Two qubits with YY coupling, and one mode with transverse coupling

With Pauli matrices X, Y, Z and an untruncated oscillator a, in units of a's quantum,
H = 0.5(Z₁ + Z₂) − 0.25Y₁Y₂ + a†a + 0.6X₁(a + a†).
Bound the ground energy E from below, by sums of squares and by constraints on the ground state's moments.

Bounds are rounded outwards (lower ones down, upper ones up). Gaps and percentages come from the printed numbers, unless stated otherwise.

H is real and commutes with Z₁Z₂(−1)^(a†a). A Ritz state with up to 8 quanta gives E ≤ −1.22280636, which is S ≈ 0.192 below the uncoupled level at −1.031. Dropping the square A†A with A = 0.6X₁ + a leaves −0.36 + 0.5(Z₁ + Z₂) − 0.25Y₁Y₂, so E ≥ −1.3908, a gap of 0.87 S.

Any other squares A†A may be dropped too, if what remains acts on the qubits alone. Letting A combine a, a† and qubit operators of the same symmetry gives −1.2406, closing 89% of that gap. Further terms in A, the best pair first, with the runners-up in brackets:
Z₁Z₂a and Z₁Z₂a†: −1.2245, 99% closed (in their place, the pair with Z₁a would reach about −1.2246 and that with Z₂a −1.2386).

Pruned and rounded, such a certificate is H = R + Σ Qᵢⱼvᵢ†vⱼ, with Q positive semidefinite and given by its lower triangle:
v = (X₁, X₂, iY₁Z₂, iZ₁Y₂, a, a†, Z₁Z₂a, Z₁Z₂a†),
Q = [0.331; −0.028, 0.006; 0.273, −0.035, 0.331; −0.035, 0.004, −0.028, 0.006; 0.235, 0.01, 0.065, −0.01, 0.479; 0.065, −0.01, 0.065, −0.01, 0, 0.021; 0.065, −0.01, 0.235, 0.01, −0.021, 0, 0.479; 0.065, −0.01, 0.065, −0.01, 0, 0.021, 0, 0.021].
Expanding reproduces H's terms with oscillators, here up to adjoints:
X₁a: 0.235 + 0.065 + 0.235 + 0.065 = 0.6
a†a: 0.479 + 0.021 + 0.479 + 0.021 = 1
X₂a: 0.01 − 0.01 + 0.01 − 0.01 = 0
iY₁Z₂a: −0.065 + 0.065 − 0.065 + 0.065 = 0
iZ₁Y₂a: 0.01 − 0.01 + 0.01 − 0.01 = 0
Z₁Z₂a†a: −2·0.021 + 2·0.021 = 0
What remains is R = −0.716 + 0.5(Z₁ + Z₂) + 0.112X₁X₂ − 0.11Y₁Y₂ + 0.512Z₁Z₂, whose lowest eigenvalue gives E ≥ −1.23. This short version closes 96% of the first gap.

Allowing every A that is linear in the oscillator is the same as minimizing ⟨H⟩ over moments of degree 2 with all ⟨A†A⟩ ≥ 0, and gives −1.2243. An eigenstate also has ⟨[H, O]⟩ = 0, which that optimum violates. Of the most violated cases, these four gain most, with shares from unrounded bounds:
[H, iX₁Y₂a†a] = 0.6i(Y₂a − Y₂a†) − 0.5Z₁a†a + X₁X₂a†a − Y₁Y₂a†a has the mean −0.016. Imposed alone, it closes 37% of what is left.
[H, X₁X₂a²] = −1.2X₂a − 2X₁X₂a² + i(X₁Y₂a² + Y₁X₂a²) has the mean 0.037. Imposed alone, it closes 34% of what is left.
[H, iX₁Y₂a²] = −1.2iY₂a − 0.5Z₁a² + X₁X₂a² − Y₁Y₂a² − 2iX₁Y₂a² has the mean −0.031. Imposed alone, it closes 27% of what is left.
[H, X₂a] = −0.6X₁X₂ − X₂a + iY₂a + 0.5iY₁Z₂a has the mean −0.014. Imposed alone, it closes 9.7% of what is left.
A ground state has ⟨O†[H, O]⟩ ≥ 0 as well, since O cannot lower its energy. One case limits the fourth moment:
O = a²: ⟨1.2X₁a†²a + 2a†²a²⟩ ≤ 0.

In the table O runs over the products whose commutator fits the degree, and ⟨Oᵢ†[H, Oⱼ]⟩ is a positive matrix.
constraints | moments | lower bound | gap/S | time
degree 2: squares | 27 | −1.2243 | 0.0078 | 10 ms
and [H, O] | 27 | −1.22316 | 0.0018 | 20 ms
and O†[H, O] | 27 | −1.222844 | 2.0e-4 | 60 ms
degree 4: squares alone | 65 | −1.2243 | 0.0078 | 50 ms
and O†[H, O] for O = a² | 65 | −1.2228155 | 4.8e-5 | 40 ms
and [H, O] | 65 | −1.2228087 | 1.2e-5 | 40 ms
and O†[H, O] | 65 | −1.22280637* | 5.2e-8 | 0.1 s
*Proved, but the solver was too inaccurate to tell whether these constraints give more.
Squares of degree 4 alone gain nothing, as their quartic terms cannot cancel. The solver's residuals are bounded with the ground state's ‖aᵏψ‖ ≤ 0.6ᵏ, which follows from taking those powers for O. Maximizing ⟨H⟩ under the last row's constraints gives E ≤ −1.2228063 with no trial state.

With ⟨H⟩ held below the Ritz bound, the sixth row encloses these moments of the equal mixture of ground states:
moment | first row's optimum (uncertified) | proved
⟨Z₁⟩ | −0.788 | [−0.7904, −0.7903]
⟨Z₂⟩ | −0.978 | [−0.9781, −0.9780]
⟨Y₁Y₂⟩ | 0.197 | [0.1995, 0.1996]
⟨X₁a⟩ | −0.360 | [−0.3514, −0.3513]
⟨a²⟩ | 0.216 | [0.2108, 0.2109]
⟨a†a⟩ | 0.140 | [0.1329, 0.1330]